Ternary alloy on the close-packed bilayer: how to share the energy among clusters

The infinite close-packed bilayer consists of the integer points (x, y, z) with z = 0 or 1 and x − y ≡ z mod 3, with metric R² = x² + xy + y² + 2z². Each site holds an atom X, Y or Z. An X or Y has the energy −μ, and a pair of them has V, labelled by its symmetry class and species. Z has no energy.

class | R² | example | pairs per site
1 | 3 | (0,0,0) to (1,1,0), Δz = 0 | 3
1′ | 3 | (0,0,0) to (1,0,1), Δz = ±1 | 3/2

Bound the ground-state energy per site, E₀, for (V₁_XX, V₁_YY, V₁_XY, V₁′_XX, V₁′_YY, V₁′_XY, μ_X, μ_Y) = (5, 4, 1, −3, 5, 2, 15, 16), (4, 2, 2, 1, 3, −2, 9, 6) and (6, 6, −1, 6, 2, 6, 17, 2).

With θ and P the fractions of sites and of ordered pairs that hold those species, the energy per site is E = 3V₁_XX P₁_XX + 3V₁_YY P₁_YY + 6V₁_XY P₁_XY + (3/2)V₁′_XX P₁′_XX + (3/2)V₁′_YY P₁′_YY + 3V₁′_XY P₁′_XY − μ_X θ_X − μ_Y θ_Y. If a cluster's energy ε averages to E over its symmetry images, then E₀ ≥ min ε. Equal shares divide each coefficient by the number of such terms in the cluster. Optimized shares, from a linear program, move weight between terms that are congruent under the lattice's symmetries. Consistent marginals also allow differences of congruent products that are not in H, which average to zero too. Every bound is checked exactly on all states. The clusters need not be nested, and a site's letter also stands for its value.

sites | cluster | terms in θ_X, θ_Y, P₁_XX, P₁_YY, P₁_XY, P₁′_XX, P₁′_YY, P₁′_XY | states up to symmetry
4 | a (2,−1,0), b (0,0,0), c (1,1,0), d (1,0,1) | 4, 4, 3, 3, 6, 3, 3, 6 | 30
6 | a (0,0,0), b (1,1,0), c (−1,2,0), d (1,0,1), e (−1,1,1), f (0,2,1) | 6, 6, 6, 6, 12, 6, 6, 12 | 92
7 | a (0,0,0), b (1,1,0), c (−1,2,0), d (0,3,0), e (1,0,1), f (−1,1,1), g (0,2,1) | 7, 7, 8, 8, 16, 7, 7, 14 | 1215

The 4-site cluster can be checked by hand. The table below lists its states up to symmetry, with their sums of the terms in θ_X, θ_Y, P₁_XX, P₁_YY, P₁_XY, P₁′_XX, P₁′_YY, P₁′_XY, and their energies.
For (5, 4, 1, −3, 5, 2, 15, 16), equal shares for (θ_X, θ_Y, P₁_XX, P₁_YY, P₁_XY, P₁′_XX, P₁′_YY, P₁′_XY) are (−15/4, −4, 5, 4, 1, −3/2, 5/2, 1), which gives ε₁ ≥ −11. Adding (21/8)dˣ − (7/8)(aˣ + bˣ + cˣ) + (9/4)dʸ − (3/4)(aʸ + bʸ + cʸ) − (7/4)(aˣdʸ + bˣdʸ + cˣdʸ) + (7/4)(aʸdˣ + bʸdˣ + cʸdˣ) (aˣ is 1 if a holds X, and otherwise 0), which averages to 0, gives ε₁′ ≥ −67/8.
For (4, 2, 2, 1, 3, −2, 9, 6), equal shares are (−9/4, −3/2, 4, 2, 2, 1/2, 3/2, −1), which gives ε₂ ≥ −21/4. Adding (13/4)dˣ − (13/12)(aˣ + bˣ + cˣ) + (5/2)dʸ − (5/6)(aʸ + bʸ + cʸ), which averages to 0, gives ε₂′ ≥ −11/3.
For (6, 6, −1, 6, 2, 6, 17, 2), equal shares are (−17/4, −1/2, 6, 6, −1, 3, 1, 3), which gives ε₃ ≥ −23/4. Adding (51/44)dˣ − (17/44)(aˣ + bˣ + cˣ) − (93/22)dʸ + (31/22)(aʸ + bʸ + cʸ) + (18/11)(aˣdʸ + bˣdʸ + cˣdʸ) − (18/11)(aʸdˣ + bʸdˣ + cʸdˣ), which averages to 0, gives ε₃′ ≥ −52/11.

abcd | sums of its terms | 4ε₁ | 8ε₁′ | 4ε₂ | 6ε₂′ | 4ε₃ | 11ε₃′
ZZZZ | 0, 0, 0, 0, 0, 0, 0, 0 | 0 | 0 | 0 | 0 | 0 | 0
ZZZX | 1, 0, 0, 0, 0, 0, 0, 0 | −15 | −9 | −9 | 6 | −17 | −34
ZZZY | 0, 1, 0, 0, 0, 0, 0, 0 | −16 | −14 | −6 | 6 | −2 | −52
ZZXZ | 1, 0, 0, 0, 0, 0, 0, 0 | −15 | −37 | −9 | −20 | −17 | −51
ZZXX | 2, 0, 0, 0, 0, 1, 0, 0 | −36 | −58 | −16 | −11 | −22 | −52
ZZXY | 1, 1, 0, 0, 0, 0, 0, 1 | −27 | −57 | −19 | −20 | −7 | −52
ZZYZ | 0, 1, 0, 0, 0, 0, 0, 0 | −16 | −38 | −6 | −14 | −2 | 10
ZZYX | 1, 1, 0, 0, 0, 0, 0, 1 | −27 | −25 | −19 | −14 | −7 | −9
ZZYY | 0, 2, 0, 0, 0, 0, 1, 0 | −22 | −32 | −6 | 1 | 0 | −31
ZXXZ | 2, 0, 1, 0, 0, 0, 0, 0 | −10 | −34 | −2 | −16 | −10 | −36
ZXXX | 3, 0, 1, 0, 0, 2, 0, 0 | −37 | −67 | −7 | −4 | −3 | −4
ZXXY | 2, 1, 1, 0, 0, 0, 0, 2 | −18 | −60 | −16 | −22 | 12 | 14
ZXYZ | 1, 1, 0, 0, 1, 0, 0, 0 | −27 | −67 | −7 | −22 | −23 | −52
ZXYX | 2, 1, 0, 0, 1, 1, 0, 1 | −44 | −66 | −18 | −19 | −16 | −38
ZXYY | 1, 2, 0, 0, 1, 0, 1, 1 | −29 | −67 | −11 | −13 | −9 | −42
ZYYZ | 0, 2, 0, 1, 0, 0, 0, 0 | −16 | −44 | −4 | −16 | 20 | 86
ZYYX | 1, 2, 0, 1, 0, 0, 0, 2 | −23 | −9 | −21 | −22 | 27 | 82
ZYYY | 0, 3, 0, 1, 0, 0, 2, 0 | −12 | −18 | 2 | 8 | 26 | 56
XXXZ | 3, 0, 3, 0, 0, 0, 0, 0 | 15 | 9 | 21 | 12 | 21 | 45
XXXX | 4, 0, 3, 0, 0, 3, 0, 0 | −18 | −36 | 18 | 27 | 40 | 110
XXXY | 3, 1, 3, 0, 0, 0, 0, 3 | 11 | −23 | 3 | 0 | 55 | 146
XXYZ | 2, 1, 1, 0, 2, 0, 0, 0 | −18 | −56 | 8 | −6 | −20 | −48
XXYX | 3, 1, 1, 0, 2, 2, 0, 1 | −41 | −67 | −1 | 0 | −1 | −1
XXYY | 2, 2, 1, 0, 2, 0, 1, 2 | −16 | −62 | 0 | −3 | 6 | 13
XYYZ | 1, 2, 0, 1, 2, 0, 0, 0 | −23 | −65 | 3 | −12 | −5 | 13
XYYX | 2, 2, 0, 1, 2, 1, 0, 2 | −36 | −42 | −12 | −15 | 14 | 42
XYYY | 1, 3, 0, 1, 2, 0, 2, 1 | −15 | −45 | 5 | 6 | 13 | 34
YYYZ | 0, 3, 0, 3, 0, 0, 0, 0 | 0 | −18 | 6 | −6 | 66 | 228
YYYX | 1, 3, 0, 3, 0, 0, 0, 3 | −3 | 39 | −15 | −18 | 85 | 239
YYYY | 0, 4, 0, 3, 0, 0, 3, 0 | 14 | 28 | 18 | 27 | 76 | 209

For (5, 4, 1, −3, 5, 2, 15, 16), take species Y at (0,0,0), (1,3,1); species Z at (0,3,0), (1,0,1); otherwise species X, with periods (2,2,0), (−2,4,0) (8-site cell). Its moments (θ_X, θ_Y, P₁_XX, P₁_YY, P₁_XY, P₁′_XX, P₁′_YY, P₁′_XY) are (1/2, 1/4, 1/6, 0, 1/6, 1/3, 1/12, 1/12), so E₀ ≤ −67/8. The table gives a lowest state of each cluster under equal shares, and its lower bounds. Gaps, in brackets, are relative to the ordering energy (a uniformly random configuration’s energy minus this one’s), −17/3 + 67/8 = 65/24. Consistent marginals gain nothing over optimized shares on these clusters. An entry “same” repeats the bound to its left.

sites | lowest state | equal | optimized
4 | ZXYX | −11 (97%) | −67/8
6 | ZXYYZX | −109/12 (26%) | same
7 | XZYXYXX | −547/56 (51%) | −67/8

So E₀ = −67/8. On 4 sites equal shares pick ZXYX, which, averaged over the cluster's symmetries, gives ⟨aʸdˣ⟩ = 1/3 but ⟨aˣdʸ⟩ = 0, although these are congruent.

For (4, 2, 2, 1, 3, −2, 9, 6), take species Y where 3x + y − z ≡ 0, 1 mod 6; species X for 3, 4; otherwise species Z (12-site cell). Its moments are (1/3, 1/3, 1/9, 1/9, 1/18, 0, 0, 2/9), so E₀ ≤ −11/3. Gaps, in brackets, are relative to the ordering energy, −5/3 + 11/3 = 2. Consistent marginals gain nothing over optimized shares on these clusters.

sites | lowest state | equal | optimized
4 | ZYYX | −21/4 (79%) | −11/3
6 | ZXYYXZ | −4 (17%) | same
7 | XZZXZYY | −123/28 (36%) | −11/3

So E₀ = −11/3. On 4 sites equal shares pick ZYYX, which gives ⟨aˣ⟩ = 0 but ⟨dˣ⟩ = 1.

For (6, 6, −1, 6, 2, 6, 17, 2), take species Y where 3y + z ≡ 0, 13 mod 21; species X for 6, 7, 16, 18; otherwise species Z (14-site cell). Its moments are (2/7, 1/7, 0, 0, 1/14, 2/21, 0, 0), so E₀ ≤ −33/7. Gaps, in brackets, are relative to the ordering energy, 1/3 + 33/7 = 106/21. Consistent marginals gain nothing over optimized shares on these clusters.

sites | lowest state | equal | optimized
4 | ZXYZ | −23/4 (21%) | −52/11 (0.26%)
6 | ZZXXZZ | −17/3 (19%) | same
7 | XZYXXZZ | −197/28 (46%) | −33/7

So E₀ = −33/7. On 4 sites equal shares pick ZXYZ, which gives ⟨aʸ⟩ = 1/3 but ⟨dʸ⟩ = 0.

The linear programs for the two largest clusters took 0.04 s on 6 sites and 0.7 s on 7 sites.